Building the Kantorovich potential of six electrons on 12 sites of a triangular lattice

A finite lattice model has six electrons, at most one per site. Along two unit vectors at 60°, the sites are A (2,0), B (3,0), C (4,0), D (1,1), E (2,1), F (3,1), G (4,1), H (0,2), J (3,2), K (4,2), L (2,3), M (3,3):

    A B C
   D E F G
  H     J K
       L M

The Coulomb pair energy 120/r is rounded to w = 120, 69, 60, 45, 40, 35, 33, 30 at squared distances r² = 1, 3, 4, 7, 9, 12, 13, 16. The mean occupations are ρ = A 0.55, B 0.15, C 0.45, D 0.65, E 0.25, F 0.3, G 0.7, H 0.7, J 0.65, K 0.5, L 0.5, M 0.6. A plan is a mixture of configurations (lists of occupied sites) with these means, and V is the least mean repulsion of any plan. No quantum state with these occupations has less.

The pair energies are
    B   C   D   E   F   G   H   J   K   L   M
A 120  60 120 120  69  45  60  45  35  40  33
B     120  69 120 120  69  45  60  45  45  40
C          45  69 120 120  35  69  60  45  45
D             120  60  40 120  45  33  45  35
E                 120  60  69  69  45  60  45
F                     120  45 120  69  69  60
G                          33 120 120  60  69
H                              40  30  45  33
J                                 120 120 120
K                                      69 120
L                                         120

Given any potential u on the sites, call a configuration's repulsion minus its sum of u its net energy. If c is the lowest of the 924 net energies, averaging gives V ≥ c + Σ u_i ρ_i. Start from the Fermi–Amaldi potential, 5/6 of Σ_{j≠i} w_ij ρ_j, rounded: u = A 278, B 349, C 305, D 288, E 370, F 398, G 332, H 226, J 376, K 330, L 310, M 305. The lowest is BEGHKL, with c = 915 − 349 − 370 − 332 − 226 − 330 − 310 = −1002, so V ≥ −1002 + 1879.6 = 877.6.

If every lowest configuration has at most k electrons in a set S, but ρ(S) > k, raising u on S by δ gains δ(ρ(S) − k), until a fuller configuration ties. Each step scans many sets for an S with a large gain. It lists the configurations that are lowest, then one that ties with them soonest and its present net energy.
1. S = ADGHJKM has ρ = 4.35 but gets 3 from BEGHKL. BDFHKM has 4 there, at 924 − 349 − 288 − 398 − 226 − 330 − 305 = −972, so δ = 30. Now u = (308, 349, 305, 318, 370, 398, 362, 256, 406, 360, 310, 335), c = −1092, V ≥ 918.1.
2. S = ACDEGLM has ρ = 3.7 but gets at most 3 from BDFHKM, BEGHKL. AEGHJM has 4 there, at 961 − 308 − 370 − 362 − 256 − 406 − 335 = −1076, so δ = 16. Now u = (324, 349, 321, 334, 386, 398, 378, 256, 406, 360, 326, 351), c = −1140, V ≥ 929.3.
3. S = CGJKLM has ρ = 3.4 but gets 3 from AEGHJM, BEGHKL. CDEKLM has 4 there, at 956 − 321 − 334 − 386 − 360 − 326 − 351 = −1122, so δ = 18. Now u = (324, 349, 339, 334, 386, 398, 396, 256, 424, 378, 344, 369), c = −1194, V ≥ 936.5.
4. S = CDFGH has ρ = 2.8 but gets 2 from AEGHJM, BEGHKL, CDEKLM. ACFHKM has 3 there, at 874 − 324 − 339 − 398 − 256 − 378 − 369 = −1190, so δ = 4. Now u = (324, 349, 343, 338, 386, 402, 400, 260, 424, 378, 344, 369), c = −1202, V ≥ 939.7.
5. S = CDFGHJKLM has ρ = 5.05 but gets at most 5 from ACFHKM, AEGHJM, BDGHJM, BEGHKL, CDEGLM, CDEKLM. CDFHKM has 6 there, at 910 − 343 − 338 − 402 − 260 − 378 − 369 = −1180, so δ = 22. Now u = (324, 349, 365, 360, 386, 424, 422, 282, 446, 400, 366, 391), c = −1312, V ≥ 940.8.
6. S = ADEH has ρ = 2.15 but gets 2 from ACFHKM, BDGHJM, CDEGLM, CDEKLM, CDFHKM. AEGHJM has 3 there, at 961 − 324 − 386 − 422 − 282 − 446 − 391 = −1290, so δ = 22. Now u = (346, 349, 365, 382, 408, 424, 422, 304, 446, 400, 366, 391), c = −1356, V ≥ 944.1.
7. S = ACDFGHJL has ρ = 4.5 but gets at most 4 from ACFHKM, AEGHJM, BDGHJM, CDEGLM, CDEKLM, CDFHKM. ACDJKL has 5 there, at 951 − 346 − 365 − 382 − 446 − 400 − 366 = −1354, so δ = 2. Now u = (348, 349, 367, 384, 408, 426, 424, 306, 448, 400, 368, 391), c = −1364, V ≥ 945.1.
8. S = CFGJ has ρ = 2.1 but gets 2 from ACDJKL, ACFHKL, ACFHKM, ACHJKL, AEGHJM, BDGHJM, CDEGLM, CDFHKM. ACGHJM has 3 there, at 927 − 348 − 367 − 424 − 306 − 448 − 391 = −1357, so δ = 7. Now u = (348, 349, 374, 384, 408, 433, 431, 306, 455, 400, 368, 391), c = −1378, V ≥ 945.8.
9. S = FGJKLM has ρ = 3.25 but gets 3 from ACDJKL, ACFHKL, ACFHKM, ACGHJM, ACHJKL, AEGHJM, BDGHJM, CDEGLM, CDFHKM. AFGHKL has 4 there, at 909 − 348 − 433 − 431 − 306 − 400 − 368 = −1377, so δ = 1. Now u = (348, 349, 374, 384, 408, 434, 432, 306, 456, 401, 369, 392), c = −1381, V ≥ 946.05.
10. S = DEFGJK has ρ = 3.05 but gets at most 3 from ACDJKL, ACFHKL, ACFHKM, ACGHJM, ACHJKL, AEGHJM, AFGHKL, BDGHJM, CDEGLM, CDFHKM. CDEJKL has 4 there, at 1014 − 374 − 384 − 408 − 456 − 401 − 369 = −1378, so δ = 3. Now u = (348, 349, 374, 387, 411, 437, 435, 306, 459, 404, 369, 392), c = −1390, V ≥ 946.2.
11. S = CFGJ has ρ = 2.1 but gets 2 from ACDJKL, AEGHJM, AFGHKL, BDGHJM, CDEGLM, CDEJKL, CDFHKM. ACGHJM has 3 there, at 927 − 348 − 374 − 435 − 306 − 459 − 392 = −1387, so δ = 3. Now u = (348, 349, 377, 387, 411, 440, 438, 306, 462, 404, 369, 392), c = −1396, V ≥ 946.5.
12. S = FJLM has ρ = 2.05 but gets 2 from ACDJKL, ACGHJM, AEGHJM, AFGHKL, BDGHJM, CDEGJM, CDEGLM, CDEJKL, CDFHKM. AFGHLM has 3 there, at 901 − 348 − 440 − 438 − 306 − 369 − 392 = −1392, so δ = 4. Now u = (348, 349, 377, 387, 411, 444, 438, 306, 466, 404, 373, 396), c = −1404, V ≥ 946.7.

No set is short now, yet the lowest configurations still can't be mixed into ρ. Maximizing over all potentials at once, a linear program, gives u = (345, 333, 364, 394, 405, 429, 441, 312, 466, 419, 382, 411), c = −1419 and V ≥ 947.65. Its lowest configurations do yield a plan, which attains that bound:
probability | configuration | repulsion | sum of u
0.2 | ACDJKL | 951 | 2370
0.15 | AEGHJM | 961 | 2380
0.15 | AFGHKL | 909 | 2328
0.15 | BDGHJM | 938 | 2357
0.1 | CDGHJM | 969 | 2388
0.05 | AFGHLM | 901 | 2320
0.05 | CDEGLM | 978 | 2397
0.05 | CDEJKM | 1040 | 2459
0.05 | CDFHKM | 910 | 2329
0.05 | DFGHKL | 958 | 2377
Hence V = 0.2·951 + 0.15·961 + 0.15·909 + 0.15·938 + 0.1·969 + 0.05·901 + 0.05·978 + 0.05·1040 + 0.05·910 + 0.05·958 = 947.65, which is 180.05 below the mean field, Σ_{i<j} w_ij ρ_i ρ_j ≈ 1127.7. Relative to that 180.05, the gap was 39% initially, 6.2% after step 3, 2.0% after step 6, 0.89% after step 9 and 0.53% after step 12.

Since c doesn't depend on ρ, the same u is a tangent bound for every other density:
charge moved | tangent bound | exact | an optimal plan
0.05 from B to A | 947.65 + 0.05·12 = 948.25 | 948.25 | 0.25 ACDJKL + 0.2 AEGHJM + 0.1 AFGHKL + 0.1 BDGHJM + 0.1 CDGHJM + 0.05 AFGHLM + 0.05 CDEGLM + 0.05 CDFHKM + 0.05 DFGHKL + 0.05 DFGHKM
0.25 from C to J | 947.65 + 0.25·102 = 973.15 | 985.75 | 0.2 ADGJKL + 0.15 AEGHJM + 0.15 BDGHJM + 0.1 AFGHLM + 0.1 AFHJKM + 0.1 CDEJKL + 0.1 CDHJKL + 0.1 DFGHJM
0.3 from A to B | 947.65 − 0.3·12 = 944.05 | 952.45 | 0.35 BDGHJM + 0.2 AFGHKL + 0.1 BCDJKL + 0.1 CDEJKL + 0.1 CEGHJM + 0.05 ACFHKM + 0.05 CDEGLM + 0.05 CDFKLM
0.6 from H to F | 947.65 + 0.6·117 = 1017.85 | 1074.45 | 0.2 ADFGJM + 0.2 CDFJKL + 0.1 ACEGJM + 0.1 AFGHJM + 0.1 BDFGKL + 0.05 ACFJKL + 0.05 AEFGKL + 0.05 AEFGKM + 0.05 BDFGLM + 0.05 CDEFKM + 0.05 CDFGLM